Exactly solvable pieces for the spin-1 Heisenberg model on the J₁–J₂ face-centred cubic lattice, J = (1, 1)

Spins 1 sit on the infinite J₁–J₂ face-centred cubic lattice. Its 3D cell has one site (A), and A(1,0,0) is A shifted by (1,0,0) cells. Each cell's nine bonds form two symmetry classes:
class 1, J₁ = 1: A–A(1,0,0), A–A(0,1,0), A–A(0,0,1), A–A(1,−1,0), A–A(1,0,1), A–A(0,1,1) (first neighbours, making a connected net)
class 2, J₂ = 1: A–A(1,1,1), A–A(1,−1,1), A–A(1,−1,−1) (second neighbours, making separate nets)
H = Σ J Sᵢ·Sⱼ counts each bond once, with ħ = 1. Bound the ground-state energy per site, e.

Decimal bounds are rounded outwards (lower ones down, upper ones up). Gaps and percentages come from the printed numbers.

Let cₖ be the mean of ⟨S·S⟩ over class k. The classes have 6 and 3 bonds per site, so e = 6c₁ + 3c₂. An operator inequality on a small piece, averaged over its symmetry copies, constrains c₁ and c₂ in any state. Minimizing e under such constraints gives a lower bound. A piece's sites are numbered as listed, and a sum of spins shares its letter with its quantum number.

Single bonds allow −2 ≤ c₁, c₂ ≤ 1, so e ≥ −18, with the optimum c = (−2, −2).

Stars.
(a) On the 18-arm star {A, A(1,0,0), A(−1,0,0), A(0,1,0), A(0,−1,0), A(0,0,1), A(0,0,−1), A(1,−1,0), A(−1,1,0), A(1,0,1), A(−1,0,−1), A(0,1,1), A(0,−1,−1), A(1,1,1), A(1,−1,1), A(1,−1,−1), A(−1,1,1), A(−1,1,−1), A(−1,−1,−1)}, K = S₂+…+S₁₉ and T = S₁+K give S₁·K = (1/2)T(T+1) − (1/2)K(K+1) − 1, with minimum −19 at (K, T) = (18, 17) (next −18 at (17, 16), then −17 at (16, 15)). Its twelve class-1 and six class-2 bonds give 12c₁ + 6c₂ ≥ −19, which the last optimum's −36 violates.
By (a), e = (1/2)(12c₁ + 6c₂) ≥ −19/2, now at c = (−13/12, −1).

Simplices.
(b) On the 6-site simplex {A, A(1,0,0), A(0,0,−1), A(1,−1,0), A(0,−1,−1), A(1,−1,−1)}, T = S₁+…+S₆ gives (the sum of all pairs' products among S₁, S₂, S₃, S₄, S₅, S₆) = (1/2)T(T+1) − 6, with minimum −6 at T = 0 (next −5 at 1, then −3 at 2). Its twelve class-1 and three class-2 bonds give 12c₁ + 3c₂ ≥ −6, which the last optimum's −16 violates.
The new optimum also rests on a piece of an earlier kind.
(c) On the six-arm star {A, A(1,1,1), A(1,−1,1), A(1,−1,−1), A(−1,1,1), A(−1,1,−1), A(−1,−1,−1)}, K = S₂+…+S₇ and T = S₁+K give S₁·K = (1/2)T(T+1) − (1/2)K(K+1) − 1, with minimum −7 at (K, T) = (6, 5) (next −6 at (5, 4), then −5 at (4, 3)). Its six bonds of class 2 give 6c₂ ≥ −7, which the last optimum's −6 satisfies.
By (c) and (b), e = (1/4)(6c₂) + (1/2)(12c₁ + 3c₂) ≥ −7/4 − 3 = −19/4, now at c = (−5/24, −7/6).

Complete multipartite pieces.
(d) On the square {A, A(2,0,0), A(1,1,1), A(1,−1,−1)} (opposite corners first), K = S₁+S₂, L = S₃+S₄ and T = K+L give K·L = (1/2)T(T+1) − (1/2)L(L+1) − (1/2)K(K+1), with minimum −6 at (K, L, T) = (2, 2, 0) (next −5 at (2, 2, 1)). Its four bonds of class 2 give 4c₂ ≥ −6, which the last optimum's −14/3 satisfies.
They gain nothing, as c = (−5/24, −7/6) still satisfies all 13 inequalities kept for these pieces. The others aren't listed here.

Pieces with weighted inner bonds gain nothing, as c = (−5/24, −7/6) still satisfies all 235 inequalities kept for these pieces, which aren't listed here.

Trial states give upper bounds.
Put A up, reversing with each step along the third axis. Then 3 of 6 and 3 of 3 bonds are antiparallel, so c = (0, −1) and e ≤ −3.
On each antiparallel bond, with i up and j down, now apply exp(−2iθ SˣᵢSʸⱼ), and write s = sin θ, u = cos θ. These gates commute, and a partner of spin S shortens a site's mean spin by u^(2S). Summing 2S over a site's partners gives m = 24. With g = uᵐ⁻¹, a gated bond's ⟨S·S⟩ is multiplied by gᵢgⱼ + s(gᵢ + gⱼ), and any other's by u^(2S) for each partner that its ends don't share:
  c₁ = (1/2)u²⁴ − (1/2)u⁴⁶ − su²³
  c₂ = −u⁴⁶ − 2su²³
At s = 0.06, c ≈ (−0.03893869, −1.03552255) and e ≤ −3.3401.

Each row keeps the pieces above it, except in the last column. Gaps run from the exact fractions above to the −3.3401 of the gated state, relative to its magnitude.
pieces added | inequalities kept for these pieces (the strongest for each left side) | e ≥ | gap | e ≥ from these and single bonds
single bonds | 4 | −18.0000 | 439% | −18.0000
stars | 4 | −9.5000 | 184% | −9.5000
simplices | 4 | −4.7500 | 42% | −6.0000
complete multipartite pieces | 13 | −4.7500 | 42% | −7.2273
pieces with weighted inner bonds | 235 | −4.7500 | 42% | −5.3334
The last column also rests on:
  11c₁ + 2c₂ ≥ −8, from equal weights on the complete multipartite graph of 1 + 1 + 2 + 2 sites {A, A(1,−1,0), A(1,0,0), A(0,−1,0), A(1,0,1), A(0,−1,−1)}
  7c₁ + 4c₂ ≥ −7, from weights 1 (1–2, 1–3, 1–4, 1–5, 1–6, 2–3, 2–4, 2–5, 2–6, 3–4, 5–6) on the 6-site piece {A, A(1,0,0), A(0,1,1), A(1,1,1), A(0,−1,−1), A(1,−1,−1)}
  28c₁ + 7c₂ ≥ −14, from weights 3 (3–4, 3–5, 3–6, 4–5, 4–6, 5–6), 2 (1–3, 1–4, 1–5, 1–6, 2–3, 2–4, 2–5, 2–6) and 1 (1–2) on the 6-site simplex {A, A(1,0,0), A(0,1,0), A(1,0,1), A(0,1,1), A(1,1,1)}
  for simplices, e = (3/2)c₂ + (1/2)(12c₁ + 3c₂) ≥ −3 − 3 = −6
  for complete multipartite pieces, e = (21/44)(4c₂) + (6/11)(11c₁ + 2c₂) ≥ −63/22 − 48/11 = −159/22
  for pieces with weighted inner bonds, e = (2/3)(7c₁ + 4c₂) + (1/21)(28c₁ + 7c₂) ≥ −14/3 − 2/3 = −16/3
Of the inequalities kept in all rows together, 249 aren't printed above, as no bound in the table needs them.

So −4.7500 ≤ e ≤ −3.3401. The gated state leaves slack 0.7869 in (c) and 2.4262 in (b). Multiplied by 1/4 and 1/2, that is 14% and 86% of the gap of 1.4099. With e ≤ −3.3401, single bonds and the lettered inequalities force −0.444 ≤ c₁ ≤ 0.027; −1.167 ≤ c₂ ≤ −0.226.

Varying J₂ alone also uses:
  44c₁ + 2c₂ ≥ −26, from weights 10 (1–2), 4 (1–3, 1–4, 1–5, 1–6, 2–3, 2–4, 2–5, 2–6) and 1 (3–5, 3–6, 4–5, 4–6) on the 6-site piece {A, A(1,0,0), A(0,1,0), A(1,−1,0), A(0,0,−1), A(1,0,1)}
  58c₁ ≥ −36, from weights 6 (1–2, 3–4, 5–6) and 5 (1–3, 1–4, 1–5, 1–6, 2–3, 2–4, 2–5, 2–6) on the 6-site piece {A, A(1,0,0), A(0,1,0), A(0,0,−1), A(1,−1,0), A(1,0,1)}
  51c₁ + 9c₂ ≥ −26, from weights 4 (1–2, 1–3, 2–3, 5–6, 5–7, 6–7) and 3 (1–4, 1–5, 1–6, 1–7, 2–4, 2–5, 2–6, 2–7, 3–4, 3–5, 3–6, 3–7) on the 7-site piece {A, A(1,0,0), A(0,1,0), A(0,0,−1), A(1,0,1), A(0,1,1), A(1,1,1)}
The bound is then a broken line:
J₂ | optimal c | e ≥
0 to 1/11 | (−18/29, 19/29) | −108/29 + (57/29)J₂
1/11 to 6/17 | (−13/21, 13/21) | −26/7 + (13/7)J₂
6/17 to 1/2 | (−8/15, 2/15) | −16/5 + (2/5)J₂
1/2 to 2 | (−5/24, −7/6) | −5/4 − (7/2)J₂